Extinction rate of a population with one-way infection, death by isolation and death by crowding

Each site of an infinite chain is empty (0) or holds a particle (1). Strings of adjacent sites change as follows:
1 → 0 at rate 1
10 → 11 at rate 1
010 → 000 at rate 2
111 → 101 at rate 0.75
Bound the gap α above the empty state: the supremum of the rates at which the mean particle number decays exponentially from every finite start.

Bounds are rounded outwards (lower ones down, upper ones up). Percentages come from the printed bounds.

Let [w] count the occurrences of a pattern w, with * for any site, and let a prime denote the expected rate of change. Empty sites can be eliminated, as in [10] = [1] − [11]. Then
[1]′ = −2[1] + 3[11] − 2.75[111]
[11]′ = [1] − 3[11] + [1*1] − 2.5[111]
[1*1]′ = [11] − 6[1*1] + 3[111] + [1**1] + 2[1*11] + [11*1] − 5.5[1111]
[111]′ = [11] + [1*1] − 5.75[111] + [1*11] − 2.5[1111]

Lower bounds. These equations need not close. It is enough to find a combination F, at least a multiple of the particle number, with F′ ≤ −γF in every finite configuration; then α ≥ γ.
- F = [1] has F′ = −2[1] + 3[11] − 2.75[111]. On the configurations 1, 11, 101, 111, 1001, 1011, 1101, 1111, −F′/F is 2.00, 0.50, 2.00, 0.92, 2.00, 1.00, 1.00, 1.13. In general −F′ − 0.5F = 1.5[010] + 1.25[111] ≥ 0, so α ≥ 0.5.
- F = 29[1] + 30[11] + [1*1] − 24[111] = 29[1] + 7[11] + 23[011] + [101] has F′ = −28[1] − 26[11] − 13.75[111] + [1**1] − 22[1*11] + [11*1] + 54.5[1111]. On the configurations 1, 11, 101, 111, 1001, 1011, 1101, 1111, −F′/F is 0.97, 0.93, 0.95, 1.21, 0.95, 1.11, 0.92, 1.14. In general −F′ − 0.9F = 0.8[11] + 0.05[111] + [0001] + 0.9[0010] + [0101] + 34.5[0111] + 20.1[1011] + [1100] ≥ 0, so α ≥ 0.9.

Upper bounds. Ending the process once its particles span more than 3 sites only speeds the decay. The shapes 1, 11, 101, 111 then have the generator G = [[−4,1,0,0], [2,−3,0,1], [6,0,−8,1], [0,2,1.75,−4.75]]. The vector f = (12, 32, 15, 27) has −Gf = (16, 45, 21, 38) ≤ 1.41f, so α ≤ 1.41. Widths 2, 4, 6, 9, 12 with f optimized give 2.00, 1.17, 1.052, 1.0307, 1.02933 (the last in 4 s).

An F with F′ ≥ −γF likewise gives α ≤ γ. Linear programs over the patterns up to each length, verified in integers, give:
length | α ≥ | α ≤ | seconds
1 | 0.500 | 2.00 | 0.2
2 | 0.500 | 1.91 | 0.2
3 | 0.915 | 1.26 | 0.2
4 | 1.0210 | 1.089 | 0.2
5 | 1.02840 | 1.047 | 0.3
6 | 1.02916 | 1.0349 | 0.7
8 | 1.02924 | 1.03000 | 13

So 1.02924 ≤ α ≤ 1.02933, a width of 0.0087% of the upper bound. Counts of single sites reach 49% of the upper bound.